From density inequalities to an energy bound: U¹⁶⁺

The uranium ion U¹⁶⁺ has 76 electrons and a fixed nucleus, with H = Σᵢ(−½∇ᵢ² − 92/rᵢ) + W (continuum, nonrelativistic, atomic units), where W sums 1/rᵢⱼ over 2850 pairs. A state with density ρ has kinetic energy T ≥ K∫ρ^(5/3) with K = 2.235 (Lieb–Thirring, with Frank, Hundertmark, Jex and Nam's constant), and ⟨W⟩ ≥ D(ρ) − C∫ρ^(4/3) with C = 1.68 (Lieb–Oxford), where D is the Hartree energy. Use them to bound U¹⁶⁺'s lowest energy E.

Bounds are rounded outwards (lower ones down, upper ones up). Gaps and percentages come from the printed numbers.

The Hartree–Fock determinant [Xe] 4f¹⁴ 5d⁸ ³F gives E ≤ −25590. It has T = 25590 against K∫ρ^(5/3) = 19042, and a repulsion 421 below its Hartree energy against the allowance C∫ρ^(4/3) = 922 (ρ spherically averaged). So Lieb–Thirring gives away 6548, or 26% of T, and Lieb–Oxford 501.

Without W, Lieb–Thirring gives E ≥ −1.471 × 92² × 76^(1/3) ≥ −52739, where the exact shells give −92²(2/2 + 8/8 + 18/18 + 32/32 + 16/50) ≥ −36565. To keep W, use D(ρ) ≥ ∫Vρ − D(σ), which drops D(ρ − σ) ≥ 0. Here σ is a sum of Gaussians of charges q and radii a, with the potential V = Σq erf(r/a)/r. Then E ≥ 76μ − D(σ) + ∫min[Kρ^(5/3) − Cρ^(4/3) − (92/r − V + μ)ρ], minimized over ρ at each point. With (q, a) = (1.5, 0.0079), (8.7, 0.038), (25.6, 0.12), (39.6, 0.35) and μ = −18, E ≥ −38864. That is still 2299 below the bare shells.

Instead, apply Lieb–Thirring only to a share ε of T, just to tame the concave term, and keep the rest exact. As f(ρ) = εKρ^(5/3) − Cρ^(4/3) ≥ −C²ρ/(4εK), that costs about εT + 76C²/(4εK) = 25590ε + 24.0/ε, which suggests ε ≈ 0.031. The full bound is best at ε = 0.03, which leaves 76 electrons in h = −0.485∇² − 92/r + V − C²/(0.12K), a shift of about 10.5. Then (q, a) = (1.2, 0.0092), (5, 0.036), (14.4, 0.096), (32.7, 0.26), (22.7, 0.62) gives D(σ) ≤ 9229.94 (the unrounded sum of self-energies near 62.4, 277, 862, 1641, 332 and cross terms near 182, 202, 170, 49.6, 792, 703, 206, 1917, 588, 1246) and, per electron, the lower bounds 1s² −3793.85, 2s² −669.91, 2p⁶ −647.69, 3s² −182.37, 3p⁶ −171.72, 3d¹⁰ −151.93, 4s² −60.14, 4p⁶ −55.31, 4d¹⁰ −46.36, 4f¹⁴ −34.07, 5s² −28.33, 5p⁶ −26.46, 5d⁸ −23.17, so E ≥ −17521.52 − 9229.94 ≥ −26752.

A better line under f is a tangent to its convex envelope g, taken at the local value of σ: f(ρ) ≥ g(σ) + g′(σ)(ρ − σ). For ε = 0.044, g = f above ρ = (C/(2εK))³ = 623, where the determinant has about 21 electrons. Now h = −0.478∇² − 92/r + V + g′(σ), with (q, a) = (0.16, 0.0048), (1.2, 0.011), (5.1, 0.038), (14.5, 0.098), (32.8, 0.26), (22.3, 0.62). The tables give its terms at a few radii (adding V's parts as rounded), and then its filled levels beside the unscreened ones.

r | σ | V | g′(σ)
0.01 | 92900 | 16 + 96 + 148 + 166 + 142 + 41 = 609 | 235
0.03 | 11900 | 5 + 40 + 125 + 162 + 142 + 41 = 515 | 34.3
0.1 | 1300 | 2 + 12 + 51 + 123 + 136 + 40 = 364 | −4.92
0.3 | 102 | 0.5 + 4.0 + 17.0 + 48.3 + 98.1 + 37.6 = 205.5 | −7.18
1 | 1.25 | 0.2 + 1.2 + 5.1 + 14.5 + 32.8 + 21.8 = 75.6 | −7.18

subshell | electrons | −92²/(1.912n²) | determinant's orbital energy | level ≥
1s | 2 | −4427 | −3728 | −3658.27
2s | 2 | −1107 | −662 | −652.33
2p | 6 | −1107 | −640 | −633.18
3s | 2 | −492 | −177 | −176.97
3p | 6 | −492 | −167 | −167.41
3d | 10 | −492 | −147 | −149.27
4s | 2 | −277 | −53.9 | −56.38
4p | 6 | −277 | −49.0 | −51.86
4d | 10 | −277 | −39.7 | −43.27
4f | 14 | −277 | −26.9 | −31.22
5s | 2 | −177 | −19.9 | −24.94
5p | 6 | −177 | −17.8 | −23.14
5d | 8 | −177 | −14.1 | −19.93

With D(σ) ≤ 9304.25 (the unrounded sum of self-energies near 2.13, 52.2, 273, 856, 1651, 320 and cross terms near 18.1, 24.0, 26.7, 22.8, 6.49, 175, 199, 171, 48.7, 794, 718, 207, 1931, 581, 1228) and ∫[σg′(σ) − g(σ)] ≤ 316.49, E ≥ −16913.24 − 9304.25 − 316.49 ≥ −26534. Other shares, with σ refitted, give:

ε | constant shift: E ≥ | tangent: E ≥ | gain
0.01 | −27827 | −27821 | 6
0.02 | −26887 | −26827 | 60
0.09 | −27929 | −26744 | 1185
0.2 | −31586 | −27530 | 4056

Evaluating each step in the determinant splits the gap (uncertified):

step | constant, ε = 0.03 | tangent, ε = 0.044
Lieb–Oxford | 501 | 501
Lieb–Thirring on εT | 196 | 288
replacing f by a line | 449 | 144
D(ρ − σ) | 1 | 2
the rest (orbital relaxation, mesh and rounding) | 15 | 9

The pointwise, constant and tangent bounds miss the determinant by 52%, 4.5% and 3.7% of its energy. In the last, Lieb–Oxford causes 53% of the gap. The bound −26534 closes 91% of the bare shells' gap. Onsager's smearing, which needs no share of T, gives the best bound, E ≥ −25996. The pointwise, constant and tangent bounds took 0.9, 2 and 10 seconds, but the constant one started from the σ of Onsager's bound, which took 8.